Testing a trial state with one node for a well between two plateaus

(a) A particle on the line has H = −d²/dx² + V with V = 4 tanh⁴x + (1/2) tanh³x (ħ²/2m = 1). E₀ < E₁ < … are its levels. Put t = tanh x ∈ (−1, 1), so that t′ = 1 − t² and V = 4t⁴ + t³/2, which tends to 7/2 on the left and 9/2 on the right. The state ψ = (t − 1/3)φ with φ = sech x has as many nodes as the eigenfunction of E₁, and mean energy C. Prove or refute the claim E₁ ≤ C.
(b) A particle on the line has H = −d²/dx² + V with V = 36 tanh⁴x + (1/2) tanh³x (ħ²/2m = 1). Put t = tanh x ∈ (−1, 1), so that t′ = 1 − t² and V = 36t⁴ + t³/2, which tends to 71/2 on the left and 73/2 on the right. The state ψ = (t − 1/4)φ with φ = sech⁴x has as many nodes as the eigenfunction of E₁, and mean energy C. The rest is as in (a).
(c) A particle on the line has H = −d²/dx² + V with V = 60 tanh⁴x + (1/2) tanh³x (ħ²/2m = 1). Put t = tanh x ∈ (−1, 1), so that t′ = 1 − t² and V = 60t⁴ + t³/2, which tends to 119/2 on the left and 121/2 on the right. The state ψ = (t − 1/4)φ with φ = sech⁵x has as many nodes as the eigenfunction of E₁, and mean energy C. The rest is as in (a).

Bounds are rounded outwards (lower ones down, upper ones up), and C is rounded towards E₁. Gaps and percentages come from the rounded numbers as printed.

(a) The variational principle covers the trial state only if it is orthogonal to the exact lowest state. Here ψ′/φ = −2t² + t/3 + 1. Averaging over the normalized φ², (n + 2)⟨tⁿ⁺¹⟩ = n⟨tⁿ⁻¹⟩, so ⟨t⟩ = 0, ⟨t²⟩ = 1/3, ⟨t³⟩ = 0, ⟨t⁴⟩ = 1/5, ⟨t⁵⟩ = 0 and ⟨t⁶⟩ = 1/7. Then
  norm = ⟨t² − 2t/3 + 1/9⟩ = 1/3 + 1/9 = 4/9
  kinetic = ⟨4t⁴ − 4t³/3 − 35t²/9 + 2t/3 + 1⟩ = 4/5 − 35/27 + 1 = 68/135
  potential = ⟨4t⁶ − 13t⁵/6 + t⁴/9 + t³/18⟩ = 4/7 + 1/45 = 187/315
so C = (68/135 + 187/315)/(4/9) = 1037/420 < 2.470.

The Rosen–Morse potential V₀ = 187t²/36 + 11t/36 has levels eₙ = 187/36 − (11/6 − n)² − (121/5184)/(11/6 − n)² while 11/6 − n > √22/12, and a continuum from 44/9. Since
  V − V₀ + 43/25 = 4t⁴ + t³/2 − 187t²/36 − 11t/36 + 43/25 = 4(t² + t/16 − 13/20)² + (t + 1)(17/576 − 29t/2880) + 7/14400 ≥ 0
min–max gives E₁ ≥ 16079/3600 − 43/25 = 9887/3600. That exceeds C, so the claim is false.

A second Ritz value is always an upper bound. Take φ = e^(−x/4) (sech x)^(3/4) and the orthogonal χ = (t + 1/3)φ. Matrix elements are taken as (g, Hh) = ∫(g′h′ + Vgh). Averaging over the normalized φ², (n + 3/2)⟨tⁿ⁺¹⟩ = n⟨tⁿ⁻¹⟩ − (1/2)⟨tⁿ⟩, so ⟨t⟩ = −1/3, ⟨t²⟩ = 7/15, ⟨t³⟩ = −9/35, ⟨t⁴⟩ = 107/315, ⟨t⁵⟩ = −151/693 and ⟨t⁶⟩ = 835/3003. Then
  (φ, Hφ) = ⟨4t⁴ + t³/2 + 9t²/16 + 3t/8 + 1/16⟩ = 428/315 − 9/70 + 21/80 − 1/8 + 1/16 = 901/630
  (φ, Hχ) = ⟨4t⁵ + 11t⁴/6 + 71t³/48 + 13t²/16 − 9t/16 − 11/48⟩ = −604/693 + 1177/1890 − 213/560 + 91/240 + 3/16 − 11/48 = −3032/10395
  (χ, Hχ) = ⟨4t⁶ + 19t⁵/6 + 553t⁴/144 + 65t³/36 − 71t²/24 − 11t/12 + 121/144⟩ = 3340/3003 − 2869/4158 + 8453/6480 − 13/28 − 497/360 + 11/36 + 121/144 = 416632/405405
  ‖χ‖² = ⟨t² + 2t/3 + 1/9⟩ = 7/15 − 2/9 + 1/9 = 16/45
The Ritz values solve (E − 901/630)(E − 52079/18018) = 574564/2401245, so E₀ ≤ 64873/30030 − √((32888/45045)² + 574564/2401245) < 1.282 and E₁ ≤ 64873/30030 + √((32888/45045)² + 574564/2401245) < 3.040.

So 2.746 ≤ E₁ ≤ 3.040, a gap of 15% of the spacing E₁ − E₀ (1.98). Numerically (uncertified) E₁ ≈ 3.0232. On the same scale the lower bound misses it by 14%, and the upper by 0.85%.

(b) Here ψ′/φ = −5t² + t + 1. Averaging over the normalized φ², (n + 8)⟨tⁿ⁺¹⟩ = n⟨tⁿ⁻¹⟩, so ⟨t⟩ = 0, ⟨t²⟩ = 1/9, ⟨t³⟩ = 0, ⟨t⁴⟩ = 1/33, ⟨t⁵⟩ = 0 and ⟨t⁶⟩ = 5/429. Then
  norm = ⟨t² − t/2 + 1/16⟩ = 1/9 + 1/16 = 25/144
  kinetic = ⟨25t⁴ − 10t³ − 9t² + 2t + 1⟩ = 25/33 − 1 + 1 = 25/33
  potential = ⟨36t⁶ − 35t⁵/2 + 2t⁴ + t³/32⟩ = 60/143 + 2/33 = 206/429
so C = (25/33 + 206/429)/(25/144) = 25488/3575 < 7.13.

The Rosen–Morse potential V₀ = 775t²/36 has levels eₙ = 775/36 − (25/6 − n)² while 25/6 − n > 0, and a continuum from 775/36. Since
  V − V₀ + 83/25 = 36t⁴ + t³/2 − 775t²/36 + 83/25 = 36(t² + t/144 − 3/10)² + (203/2880)(t + 216/203)² + 1/5075 ≥ 0
min–max gives E₁ ≥ 23/2 − 83/25 = 409/50. That exceeds C, so the claim is false.

Take φ = sech⁴x and the orthogonal χ = tφ. Averaging over the normalized φ², (n + 8)⟨tⁿ⁺¹⟩ = n⟨tⁿ⁻¹⟩, so ⟨t⟩ = 0, ⟨t²⟩ = 1/9, ⟨t³⟩ = 0, ⟨t⁴⟩ = 1/33, ⟨t⁵⟩ = 0 and ⟨t⁶⟩ = 5/429. Then
  (φ, Hφ) = ⟨36t⁴ + t³/2 + 16t²⟩ = 12/11 + 16/9 = 284/99
  (φ, Hχ) = ⟨36t⁵ + t⁴/2 + 20t³ − 4t⟩ = 1/66
  (χ, Hχ) = ⟨36t⁶ + t⁵/2 + 25t⁴ − 10t² + 1⟩ = 60/143 + 25/33 − 10/9 + 1 = 1372/1287
  ‖χ‖² = ⟨t²⟩ = 1/9
The Ritz values solve (E − 284/99)(E − 1372/143) = 1/484, so E₀ ≤ 8020/1287 − √((4328/1287)² + 1/484) < 2.87 and E₁ ≤ 8020/1287 + √((4328/1287)² + 1/484) < 9.60.

So 8.18 ≤ E₁ ≤ 9.60, a gap of 21% of the spacing E₁ − E₀ (6.66). Numerically (uncertified) E₁ ≈ 9.488. On the same scale the lower bound misses it by 20%, and the upper by 1.7%.

(c) Here ψ′/φ = −6t² + 5t/4 + 1. Averaging over the normalized φ², (n + 10)⟨tⁿ⁺¹⟩ = n⟨tⁿ⁻¹⟩, so ⟨t⟩ = 0, ⟨t²⟩ = 1/11, ⟨t³⟩ = 0, ⟨t⁴⟩ = 3/143, ⟨t⁵⟩ = 0 and ⟨t⁶⟩ = 1/143. Then
  norm = ⟨t² − t/2 + 1/16⟩ = 1/11 + 1/16 = 27/176
  kinetic = ⟨36t⁴ − 15t³ − 167t²/16 + 5t/2 + 1⟩ = 108/143 − 167/176 + 1 = 1845/2288
  potential = ⟨60t⁶ − 59t⁵/2 + 7t⁴/2 + t³/32⟩ = 60/143 + 21/286 = 141/286
so C = (1845/2288 + 141/286)/(27/176) = 991/117 < 8.48.

The Rosen–Morse potential V₀ = 30t² has levels eₙ = 30 − (5 − n)² while 5 − n > 0, and a continuum from 30. Since
  V − V₀ + 31/8 = 60t⁴ + t³/2 − 30t² + 31/8 = (t − 1/2)²[60(t + 121/240)² + 59/960] + (3/16)(t + 1/2)² ≥ 0
min–max gives E₁ ≥ 14 − 31/8 = 81/8. That exceeds C, so the claim is false.

Take φ = sech⁵x and the orthogonal χ = tφ. Averaging over the normalized φ², (n + 10)⟨tⁿ⁺¹⟩ = n⟨tⁿ⁻¹⟩, so ⟨t⟩ = 0, ⟨t²⟩ = 1/11, ⟨t³⟩ = 0, ⟨t⁴⟩ = 3/143, ⟨t⁵⟩ = 0 and ⟨t⁶⟩ = 1/143. Then
  (φ, Hφ) = ⟨60t⁴ + t³/2 + 25t²⟩ = 180/143 + 25/11 = 505/143
  (φ, Hχ) = ⟨60t⁵ + t⁴/2 + 30t³ − 5t⟩ = 3/286
  (χ, Hχ) = ⟨60t⁶ + t⁵/2 + 36t⁴ − 12t² + 1⟩ = 60/143 + 108/143 − 12/11 + 1 = 155/143
  ‖χ‖² = ⟨t²⟩ = 1/11
The Ritz values solve (E − 505/143)(E − 155/13) = 9/7436, so E₀ ≤ 85/11 − √((600/143)² + 9/7436) < 3.54 and E₁ ≤ 85/11 + √((600/143)² + 9/7436) < 11.93.

So 10.12 ≤ E₁ ≤ 11.93, a gap of 22% of the spacing E₁ − E₀ (8.33). Numerically (uncertified) E₁ ≈ 11.803. On the same scale the lower bound misses it by 20%, and the upper by 1.5%.